40 bosons on Haldane's sphere at 2l = 6 with Gaussian repulsion

N = 40 bosons share the 7 orbitals of one Landau level on a sphere, a finite shell with l = 3. That is the value 2l = (1/5) N − 2 of the Read–Rezayi ν = 5 state. With n_m the number of pairs of angular momentum 2l − m (m even), and Haldane's pseudopotentials V_m as coefficients,
H = 0.406 n₀ + 0.073 n₂ + 0.017 n₄ + 0.007 n₆.
These are the rounded values for exp(−r²/2) in the n = 0 Landau level, with r the chord in magnetic lengths ℓ and radius √3. There is no neutralizing background. Bound the ground-state energy E.

Bounds are rounded outwards (lower ones down, upper ones up), and the certificate's constant down. Gaps come from the printed numbers.

The 4 numbers n_m ≥ 0 sum to 780. Spread evenly over the pair states they give 167.90, the mean energy of all 9,366,819 states. The occupations 0 20 0 0 0 20 0 of the L_z orbitals give E ≤ 128.80. An unrestricted condensate (50 ms) gives E ≤ 130.55. The best vector in 118,765 occupation states (9 s) gives E ≤ 124.22. Gaps to the best upper bound are given as shares of the 43.68 gained below that mean.

Minimizing ⟨H⟩ over mean n_m, under conditions that every state obeys, bounds E from below. The rank-k density multipole has the square G_k = 40 + 2 Σ R_k(m) n_m ≥ 0, where the 6j symbol in R_k(m) = 7(−1)^m{3 3 6−m; 3 3 k} makes it a polynomial in x = (6 − m)(7 − m)/24 − 1: R₁ = x, R₂ = (24 x² + x − 8)/15.
With G₁ alone, the minimum 96.90 has n₀ = 120 and n₂ = 660, where R₁ ≈ 0.750, −0.167 and G₁ = 0. Dually, with rounded multipliers, every V_m ≥ 0.1335 + 0.3633 R₁, and Σ R_k n_m ≥ −20, so E ≥ 780·0.1335 − 20·0.3633 ≥ 96.86.
With G₁ and G₂ alone, the minimum 123.27 has n₀ ≈ 221.30, n₂ ≈ 447.27 and n₆ = 780/7, where R₂ ≈ 0.417, −0.500, 1.000 and G₁ = G₂ = 0. Dually, again with rounded multipliers, every V_m ≥ 0.1673 + 0.2618 R₁ + 0.1015 R₂, so E ≥ 780·0.1673 − 20·0.3633 ≥ 123.22.
Each row gives the bound, and the multipole that its minimum violates most, both from unrounded n_m.
conditions | E ≥ | gap | worst multipole | time
G_k, k ≤ 1 | 96.90 | 63% | G₂ = −520 | <1 ms
G_k, k ≤ 2 | 123.27 | 2.2% | all ≥ 0 | <1 ms
Onsager's choice, subtracting the potential's own multipole expansion, gives 121.67 (gap 5.8%).

A rounded certificate for the full linear program subtracts
0.1309 G₁ + 0.0507 G₂
from H, leaving the constant −7.26400 and pair energies ≥ 0.16733. So E ≥ 780·0.16733 − 7.26400 ≥ 123.25. The best trial state's excess of 0.97 over that sits, by unrounded values, in G₂ (66%) and n₄ (32%), with the other 2% in smaller terms. The unrounded certificate, which isn't printed, proves the stronger 123.27.

In all, 123.27 ≤ E ≤ 124.22, with the lower bound from the unrounded certificate.

The mean n_m at each optimum, and the structure factor from all the unrounded n_m (uncertified):
m | x | spread evenly | linear program | best trial
0 | 0.75 | 362.14 | 221.30 | 225.72
2 | −0.17 | 250.71 | 447.27 | 431.36
4 | −0.75 | 139.29 | 0 | 22.08
6 | −1.00 | 27.86 | 111.43 | 100.84
G_k/40 for k = 1, …, 6, linear program: 0, 0, 1.00, 18.03, 1.27, 7.59.
Best trial: 0.00, 0.31, 1.62, 16.57, 2.06, 7.49.

Adding ⟨H⟩ ≤ 124.22 and extremizing each quantity proves that every ground state has 221.29 ≤ ⟨n₀⟩ ≤ 227.48, 413.94 ≤ ⟨n₂⟩ ≤ 447.28, 539.76 ≤ ⟨G₄⟩ ≤ 722.06 and G₁ ≤ 7.20. As L(L + 1) = 12 G₁, its angular momentum is L ≤ 8, out of a possible 120.